Entropy of multiple bonds with restricted valence on the square lattice

Each edge of the infinite square lattice has a bond order from 0 to 2, and the four orders at a vertex must sum to 3, 5 or 6. All such assignments have weight 1. Bound κ = lim Z^(1/N), where Z sums these weights on a rectangle of N vertices, with the outgoing edges free. The entropy per vertex is ln κ.

Bounds are rounded outwards (lower ones down, upper ones up), and the gaps between them come from the printed numbers.

Let λₙ and μₙ be the growth factors of Z per row on an open strip and on a cylinder, with rows of n vertices. Building Z column by column instead uses a matrix S that is symmetric, because the weights are mirror symmetric. Rayleigh's principle for S, with half of a strip as trial vector, gives κ^(n−m) ≥ λₙ/λₘ for even m < n, and tr Sⁿ gives κⁿ ≤ μₙ for even n (Calkin–Wilf).

Each growth factor is the top eigenvalue of a transfer matrix T, in which a row stands for the n edges that lead to the next. Rows equivalent under spatial symmetry form one class. Entry (i, j) sums the weights of all rows of class j that can follow one of class i. Rows that are forbidden, or that nothing can follow, are left out.

With no vertices a row is one free edge, so λ₀ = 3.
Strip of 1, on 0, 1, 2: T = [2 4 5; 4 5 6; 5 6 5] has the characteristic factor x³ − 12x² − 32x − 13, so λ₁ ≈ 14.301.
Strip of 2, on 00, 01, 02, 11, 12, 22: T = [2 6 8 6 14 9; 3 10 11 7 17 10; 4 11 12 8 16 8; 6 14 16 9 20 12; 7 17 16 10 20 10; 9 20 16 12 20 9] maps (19, 24, 24, 31, 32, 34) to (1314, 1662, 1660, 2161, 2215, 2353), so 1314/19 ≤ λ₂ ≤ 2161/31. Numerically, λ₂ ≈ 69.279.
Cylinder of 2, joined both ways round, on 00, 01, 02, 11, 12, 22: T = [2 0 4 4 2 5; 0 6 3 1 8 2; 2 3 5 3 5 2; 4 2 6 5 4 6; 1 8 5 2 8 3; 5 4 4 6 6 5] maps (30, 34, 33, 46, 45, 51) to (721, 811, 792, 1102, 1072, 1219), so 1072/45 ≤ μ₂ ≤ 721/30. Numerically, μ₂ ≈ 23.903.
Strip of 3, on 000, 001, 002, 010, 011, 012, 020, 021, 022, 101, 102, 111, 112, 121, 122, 202, 212, 222: T = [2 6 8 2 8 10 3 12 14 4 12 9 20 10 26 8 12 16; 3 8 10 4 14 16 6 17 21 6 14 10 24 13 30 8 14 18; 4 10 11 5 16 17 7 21 22 6 13 12 23 14 29 6 11 14; 2 8 10 3 12 14 3 10 14 9 20 10 26 10 26 12 16 17; 4 14 16 6 17 21 5 17 21 10 24 13 30 13 33 14 18 20; 5 16 17 7 21 22 7 21 24 12 23 14 29 16 34 11 14 17; 3 12 14 3 10 14 1 6 8 10 26 10 26 7 18 16 17 12; 6 17 21 5 17 21 3 11 15 13 30 13 33 9 24 18 20 16; 7 21 22 7 21 24 4 15 18 14 29 16 34 12 27 14 17 15; 4 12 12 9 20 24 10 26 28 8 16 12 28 16 36 8 16 20; 6 14 13 10 24 23 13 30 29 8 14 14 27 18 34 6 12 16; 9 20 24 10 26 28 10 26 32 12 28 16 36 17 40 16 20 24; 10 24 23 13 30 29 13 33 34 14 27 18 34 20 41 12 16 20; 10 26 28 10 26 32 7 18 24 16 36 17 40 12 32 20 24 20; 13 30 29 13 33 34 9 24 27 18 34 20 41 16 35 16 20 18; 8 16 12 12 28 22 16 36 28 8 12 16 24 20 32 4 9 13; 12 28 22 16 36 28 17 40 34 16 24 20 32 24 40 9 13 16; 16 36 28 17 40 34 12 32 30 20 32 24 40 20 36 13 16 16] maps (25, 32, 32, 30, 39, 41, 28, 38, 41, 40, 40, 51, 53, 51, 55, 40, 54, 58) to (8389, 10663, 10685, 10114, 13194, 13609, 9474, 12796, 13767, 13514, 13515, 17178, 17654, 17163, 18333, 13482, 18052, 19430), so 13609/41 ≤ λ₃ ≤ 9474/28. Numerically, λ₃ ≈ 335.20.
Cylinder of 3, on 000, 001, 002, 011, 012, 022, 111, 112, 122, 222: T = [0 6 3 0 18 6 5 6 18 4; 2 1 7 11 12 12 2 16 12 7; 1 7 5 6 20 8 4 11 13 4; 0 11 6 6 26 10 6 12 20 6; 3 6 10 13 19 12 4 16 14 6; 2 12 8 10 24 10 6 14 15 5; 5 6 12 18 24 18 4 21 18 8; 2 16 11 12 32 14 7 16 20 6; 6 12 13 20 28 15 6 20 17 6; 4 21 12 18 36 15 8 18 18 4] maps (14, 17, 16, 21, 21, 21, 27, 27, 28, 30) to (1575, 1924, 1816, 2391, 2340, 2394, 3043, 3055, 3177, 3380), so 2340/21 ≤ μ₃ ≤ 2394/21. Numerically, μ₃ ≈ 112.98.

Each eigenvalue lies between a Rayleigh quotient and the largest ratio (Tv)ᵢ/vᵢ of a positive vector (Collatz–Wielandt), and what follows uses those enclosures unrounded, or the exact values. The table takes the best m, and gives the least gap so far in ln κ over the entropy, Δ ≈ 1.58 per vertex.
n | m | κ ≥ | κ ≤ | gap/Δ | time
1 | 0 | 4.7670 | – | – | <0.01 s
2 | 0 | 4.8055 | 4.8891 | 1.1% | <0.01 s
3 | 2 | 4.8384 | – | 0.66% | <0.01 s
4 | 2 | 4.83872 | 4.83951 | 0.010% | <0.01 s
5 | 4 | 4.83896 | – | 0.0072% | <0.01 s
6 | 4 | 4.838968 | 4.838980 | 0.00016% | 0.02 s
7 | 6 | 4.8389710 | – | 0.00012% | 0.01 s
8 | 6 | 4.83897113 | 4.83897135 | 2.9×10⁻⁶% | 0.1 s
9 | 8 | 4.83897116 | – | 2.5×10⁻⁶% | 0.1 s
10 | 8 | 4.8389711673 | 4.8389711717 | 5.8×10⁻⁸% | 1 s

Parity matters here: λ₂/λ₁ = 4.8443 exceeds κ and μ₃^(1/3) = 4.8343 is below κ. The trial vector may also weight the states 0, 1, 2 along each side of the strip: (3, 4, 4) lifts √(λ₂/λ₀) from 4.8055 to 4.8376, and (3, 4, 4) lifts √(λ₄/λ₂) from 4.8387239 to 4.8389699.

Altogether 1.57670212939 ≤ ln κ ≤ 1.57670213031. With activities exp(∓0.0001/2) for state 2, μ₁₀ gives κ ≤ 4.8387805017 and κ ≤ 4.8391618521. By convexity, with κ ≥ 4.8389711673, its share ρ of the edges obeys 0.394028 ≤ ρ ≤ 0.394053.